The curvature of the energy in N for hard-core bosons on the complete bipartite graph of 3 + 4 sites

The bonds ⟨ij⟩ are 1–4, 1–5, 1–6, 1–7, 2–4, 2–5, 2–6, 2–7, 3–4, 3–5, 3–6, 3–7. N bosons, at most one to a site, have H = Σ [V nᵢnⱼ − t(bᵢ†bⱼ + bⱼ†bᵢ)]. With E(N) the lowest eigenvalue, is G = E(N + 1) + E(N − 1) − 2E(N) positive?
  (a) N = 5; t = 1; V = 4
  (b) N = 5; t = 2; V = 3
  (c) N = 5; t = 2; V = 1

Bounds are rounded outwards (lower ones down, upper ones up). Percentages come from the rounded numbers as printed.

(a) Take N = 4. No off-diagonal element is positive, so by Perron–Frobenius some ground state is nonnegative and has every symmetry. Up to the site permutations (4 5 6 7), (1 2), (1 3) and (4 5), the amplitudes (with their weights) are ψ₁ on 1111000 (4), ψ₂ on 1101100 (18), ψ₃ on 1001110 (12), ψ₄ on 0001111 (1). The weight w counts the configurations that share an amplitude. H is symmetric for the squared norm Σ wψ², and ⟨H⟩ = Σ wψ(Hψ)/Σ wψ². On the amplitudes, H acts as
  (Hψ)₁ = 12ψ₁ − 9ψ₂
  (Hψ)₂ = −2ψ₁ + 16ψ₂ − 4ψ₃
  (Hψ)₃ = −6ψ₂ + 12ψ₃ − ψ₄
  (Hψ)₄ = −12ψ₃
For any positive ψ, the lowest level is a weighted average of the entry-by-entry ratios Hψ/ψ, as the overlap of ψ with that nonnegative ground state shows. So the least ratio is a lower bound (Barta), while ⟨H⟩ is an upper bound. ψ = (1, 1, 3, 33) gives Hψ = (3, 2, −3, −36), with ratios of about 3, 2, −1, −1.09. The least gives E(4) ≥ −12/11 ≥ −1.0910, and ⟨H⟩ = (12 + 36 − 108 − 1188)/(4 + 18 + 108 + 1089) = −1248/1219 ≤ −1.0237.

Take N = 5. The amplitudes (with their weights) are ψ₁ on 1111100 (6), ψ₂ on 1101110 (12), ψ₃ on 1001111 (3). Now
  (Hψ)₁ = 24ψ₁ − 6ψ₂
  (Hψ)₂ = −3ψ₁ + 24ψ₂ − 2ψ₃
  (Hψ)₃ = −8ψ₂ + 16ψ₃
ψ = (2, 3, 12) gives Hψ = (30, 42, 168), with ratios 15, 14, 14. The least gives E(5) ≥ 14, and ⟨H⟩ = (360 + 1512 + 6048)/(24 + 108 + 432) = 660/47 ≤ 14.0426.

Take N = 6. The amplitudes (with their weights) are ψ₁ on 1111110 (4), ψ₂ on 1101111 (3). Now
  (Hψ)₁ = 36ψ₁ − 3ψ₂
  (Hψ)₂ = −4ψ₁ + 32ψ₂
ψ = (1, 2) gives Hψ = (30, 60), and the ratios are all equal, so E(6) = 30.

Hence G ≥ 30 − 1.091 − 2·14.0426 = 0.8238 and G ≤ 30 − 1.0237 − 2·14 = 0.9763, a range of 17% of the uncertified numerical value 0.881. So G > 0, and at any chemical potential μ strictly between 15.1336 and 15.9574, E − μN is lower at N = 5 than at 4 or 6.

(b) Take N = 4. Up to the site permutations (4 5 6 7), (1 2), (1 3) and (4 5), the amplitudes (with their weights) are ψ₁ on 1111000 (4), ψ₂ on 1101100 (18), ψ₃ on 1001110 (12), ψ₄ on 0001111 (1). Now
  (Hψ)₁ = 9ψ₁ − 18ψ₂
  (Hψ)₂ = −4ψ₁ + 12ψ₂ − 8ψ₃
  (Hψ)₃ = −12ψ₂ + 9ψ₃ − 2ψ₄
  (Hψ)₄ = −24ψ₃
ψ = (6, 5, 8, 31) gives Hψ = (−36, −28, −50, −192), with ratios of about −6, −5.6, −6.25, −6.19. The least gives E(4) ≥ −25/4 = −6.25, and ⟨H⟩ = (−864 − 2520 − 4800 − 5952)/(144 + 450 + 768 + 961) ≤ −6.0852.

Take N = 5. The amplitudes (with their weights) are ψ₁ on 1111100 (6), ψ₂ on 1101110 (12), ψ₃ on 1001111 (3). Now
  (Hψ)₁ = 18ψ₁ − 12ψ₂
  (Hψ)₂ = −6ψ₁ + 18ψ₂ − 4ψ₃
  (Hψ)₃ = −16ψ₂ + 12ψ₃
ψ = (7, 8, 17) gives Hψ = (30, 34, 76), with ratios of about 4.29, 4.25, 4.47. The least gives E(5) ≥ 17/4 = 4.25, and ⟨H⟩ = (1260 + 3264 + 3876)/(294 + 768 + 867) = 2800/643 ≤ 4.3546.

Take N = 6. The amplitudes (with their weights) are ψ₁ on 1111110 (4), ψ₂ on 1101111 (3). Now
  (Hψ)₁ = 27ψ₁ − 6ψ₂
  (Hψ)₂ = −8ψ₁ + 24ψ₂
ψ = (7, 10) gives Hψ = (129, 184), with ratios of about 18.43, 18.4. The least gives E(6) ≥ 92/5 = 18.4, and ⟨H⟩ = (3612 + 5520)/(196 + 300) = 2283/124 ≤ 18.4113.

Hence G ≥ 18.4 − 6.25 − 2·4.3546 = 3.4408 and G ≤ 18.4113 − 6.0852 − 2·4.25 = 3.8261, a range of 11% of the numerical value 3.614. So G > 0, and at any chemical potential μ strictly between 10.6046 and 14.0454, E − μN is lower at N = 5 than at 4 or 6.

(c) Take N = 4. Up to the site permutations (4 5 6 7), (1 2), (1 3) and (4 5), the amplitudes (with their weights) are ψ₁ on 1111000 (4), ψ₂ on 1101100 (18), ψ₃ on 1001110 (12), ψ₄ on 0001111 (1). Now
  (Hψ)₁ = 3ψ₁ − 18ψ₂
  (Hψ)₂ = −4ψ₁ + 4ψ₂ − 8ψ₃
  (Hψ)₃ = −12ψ₂ + 3ψ₃ − 2ψ₄
  (Hψ)₄ = −24ψ₃
ψ = (17, 13, 16, 35) gives Hψ = (−183, −144, −178, −384), with ratios of about −10.76, −11.08, −11.125, −10.97. The least gives E(4) ≥ −89/8 = −11.125, and ⟨H⟩ = (−12444 − 33696 − 34176 − 13440)/(1156 + 3042 + 3072 + 1225) ≤ −11.0366.

Take N = 5. The amplitudes (with their weights) are ψ₁ on 1111100 (6), ψ₂ on 1101110 (12), ψ₃ on 1001111 (3). Now
  (Hψ)₁ = 6ψ₁ − 12ψ₂
  (Hψ)₂ = −6ψ₁ + 6ψ₂ − 4ψ₃
  (Hψ)₃ = −16ψ₂ + 4ψ₃
ψ = (16, 16, 25) gives Hψ = (−96, −100, −156), with ratios −6, −6.25, −6.24. The least gives E(5) ≥ −25/4 = −6.25, and ⟨H⟩ = (−9216 − 19200 − 11700)/(1536 + 3072 + 1875) ≤ −6.1878.

Take N = 6. The amplitudes (with their weights) are ψ₁ on 1111110 (4), ψ₂ on 1101111 (3). Now
  (Hψ)₁ = 9ψ₁ − 6ψ₂
  (Hψ)₂ = −8ψ₁ + 8ψ₂
ψ = (29, 36) gives Hψ = (45, 56), with ratios of about 1.55, 1.56. The least gives E(6) ≥ 45/29 ≥ 1.5517, and ⟨H⟩ = (5220 + 6048)/(3364 + 3888) = 2817/1813 ≤ 1.5538.

Hence G ≥ 1.5517 − 11.125 − 2·(−6.1878) = 2.8023 and G ≤ 1.5538 − 11.0366 − 2·(−6.25) = 3.0172, a range of 7.4% of the numerical value 2.894. So G > 0, and at any chemical potential μ strictly between 4.9372 and 7.7395, E − μN is lower at N = 5 than at 4 or 6.